Certified correlations of the spin-(½, 1) XXZ comb with single-ion anisotropy

Each cell n ∈ ℤ has spins aₙ and bₙ of lengths ½ and 1 (ħ = 1), and

H = Σₙ [−(aˣₙaˣₙ₊₁ + aʸₙaʸₙ₊₁) − 0.5 aᶻₙaᶻₙ₊₁ + 0.25 [aˣₙbˣₙ + aʸₙbʸₙ + (bᶻₙ)²] + 0.125 aᶻₙbᶻₙ].

Bound the mean of O = (bᶻₙ)², averaged over n, in every ground state, and then other correlations.

Bounds, including those on probabilities, are rounded outwards (lower ones down, upper ones up). Widths and probabilities come from the printed bounds.

The spectrum of O runs from 0 to 1. A matrix-product state of bond dimension χ = 48 has energy at most U = −0.3396 per cell. A ground state of H is a trial state for H + tΣₙO, so if that operator's energy is at least L(t), then t⟨O⟩ ≥ L(t) − U.

For t = 0.5, that operator is the sum of the translates of

K = −0.535 (aˣ₁aˣ₂ + aʸ₁aʸ₂) − 0.465 (aˣ₂aˣ₃ + aʸ₂aʸ₃) − 0.281 aᶻ₁aᶻ₂ − 0.219 aᶻ₂aᶻ₃ + 0.25 (aˣ₁bˣ₁ + aʸ₁bʸ₁) − 0.63 aᶻ₁bᶻ₁ + 0.755 aᶻ₂bᶻ₂ + 0.544 (bᶻ₁)² + 0.206 (bᶻ₂)².

The sectors of K begin at −0.329 for total Sᶻ = ±½, −0.241 for ±3/2, 0.056 for ±5/2 and 0.6875 for ±7/2. So ⟨O⟩ ≥ (−0.329 + 0.3396)/0.5 ≥ 0.021.

For t = −0.25, take

K = −0.8 (aˣ₁aˣ₂ + aʸ₁aʸ₂) − 0.2 (aˣ₂aˣ₃ + aʸ₂aʸ₃) − 0.55 aᶻ₁aᶻ₂ + 0.05 aᶻ₂aᶻ₃ + 0.1 (aˣ₁bˣ₁ + aʸ₁bʸ₁) + 0.15 (aˣ₂bˣ₂ + aʸ₂bʸ₂) + 0.05 aᶻ₁bᶻ₁ + 0.075 aᶻ₂bᶻ₂.

The sectors of K begin at −0.4332 for total Sᶻ = ±½, −0.409 for ±3/2, −0.324 for ±5/2 and −0.0625 for ±7/2. So ⟨O⟩ ≤ (−0.434 + 0.3396)/(−0.25) ≤ 0.378.

Averaged over translations, any state's density matrix on the consecutive sites b₁, a₂, b₂, a₃, b₃, a₄, b₄ (written b₁…b₄) has equal marginals on its first and last five spins. Minimizing the energy over all such matrices, at round values of t picked with hindsight from the optimization below, gives:

t | L(t) | ⟨O⟩
−0.5 | −0.596 | ≤ 0.513
−0.2 | −0.3997 | ≤ 0.301
−0.1 | −0.3719 | ≤ 0.323
0.2 | −0.3386 | ≥ 0.005
0.5 | −0.327 | ≥ 0.025
1 | −0.317 | ≥ 0.022

With t optimized for each side, and shown rounded, the interval closes as follows. Each row rests on separate certificates, which are not printed. At infinite t, H drops out, which leaves a bound on O alone, such as an end of its spectrum. Widths are fractions of the operator's spectral range.

best cluster tried of each length, by L(0) | L(0) | best t (lower, upper) | ⟨O⟩ | width | time
a₁b₁a₂ | −0.438 | ∞, −0.329 | 0 to 0.505 | 51% | 0.05 s
a₁…b₂ | −0.420 | ∞, −0.26408 | 0 to 0.475 | 48% | 0.08 s
a₁…a₃ | −0.363 | 0.67, −0.19 | 0.023 to 0.350 | 33% | 0.1 s
a₁…b₃ | −0.358 | 0.56, −0.177 | 0.026 to 0.321 | 30% | 0.3 s
b₁…b₄ | −0.356 | 0.53, −0.1637 | 0.027 to 0.295 | 27% | 3 s

Without any U, b₁…b₄ allows 0 to 1; with U = −0.301 (χ = 1), 0.0001 to 0.475; with U = −0.3356 (χ = 2), 0.020 to 0.319.

The same method bounds other means. The last two columns, from the density matrix that gives L(0) and from the trial state, are uncertified.

operator | spectral range | proved on b₁…b₄ | width | at L(0) | trial state
aˣₙaˣₙ₊₁ + aʸₙaʸₙ₊₁ | 1 | 0.254 to 0.341 | 8.7% | 0.307 | 0.283
aᶻₙaᶻₙ₊₁ | 0.5 | −0.111 to −0.015 | 19% | −0.065 | −0.049
aˣₙbˣₙ + aʸₙbʸₙ | 1.414 | −0.578 to −0.219 | 25% | −0.425 | −0.448
aᶻₙbᶻₙ | 1 | −0.098 to −0.006 | 9.2% | −0.043 | −0.046
(bᶻₙ)² | 1 | 0.027 to 0.295 | 27% | 0.121 | 0.147
bᶻₙaᶻₙ₊₁ | 1 | −0.063 to 0.021 | 8.4% | −0.019 | −0.014
bˣₙaˣₙ₊₁ + bʸₙaʸₙ₊₁ | 1.414 | −0.510 to −0.165 | 24% | −0.362 | −0.365
bᶻₙbᶻₙ₊₁ | 2 | −0.093 to 0.056 | 7.5% | −0.011 | −0.007
bˣₙbˣₙ₊₁ + bʸₙbʸₙ₊₁ | 2.828 | −0.082 to 0.935 | 36% | 0.479 | 0.503

These averages over n have consequences. The spins aₙ and aₙ₊₁ are entangled for at least some n, as 0.254 > 0.25, the limit for separable states. The term −0.5 aᶻₙaᶻₙ₊₁ has a positive mean energy, at least 0.0075. The spin bₙ has z component 0 with mean probability 70.5 to 97.3%. The signs of ⟨bᶻₙaᶻₙ₊₁⟩, ⟨bᶻₙbᶻₙ₊₁⟩ and ⟨bˣₙbˣₙ₊₁ + bʸₙbʸₙ₊₁⟩ stay open.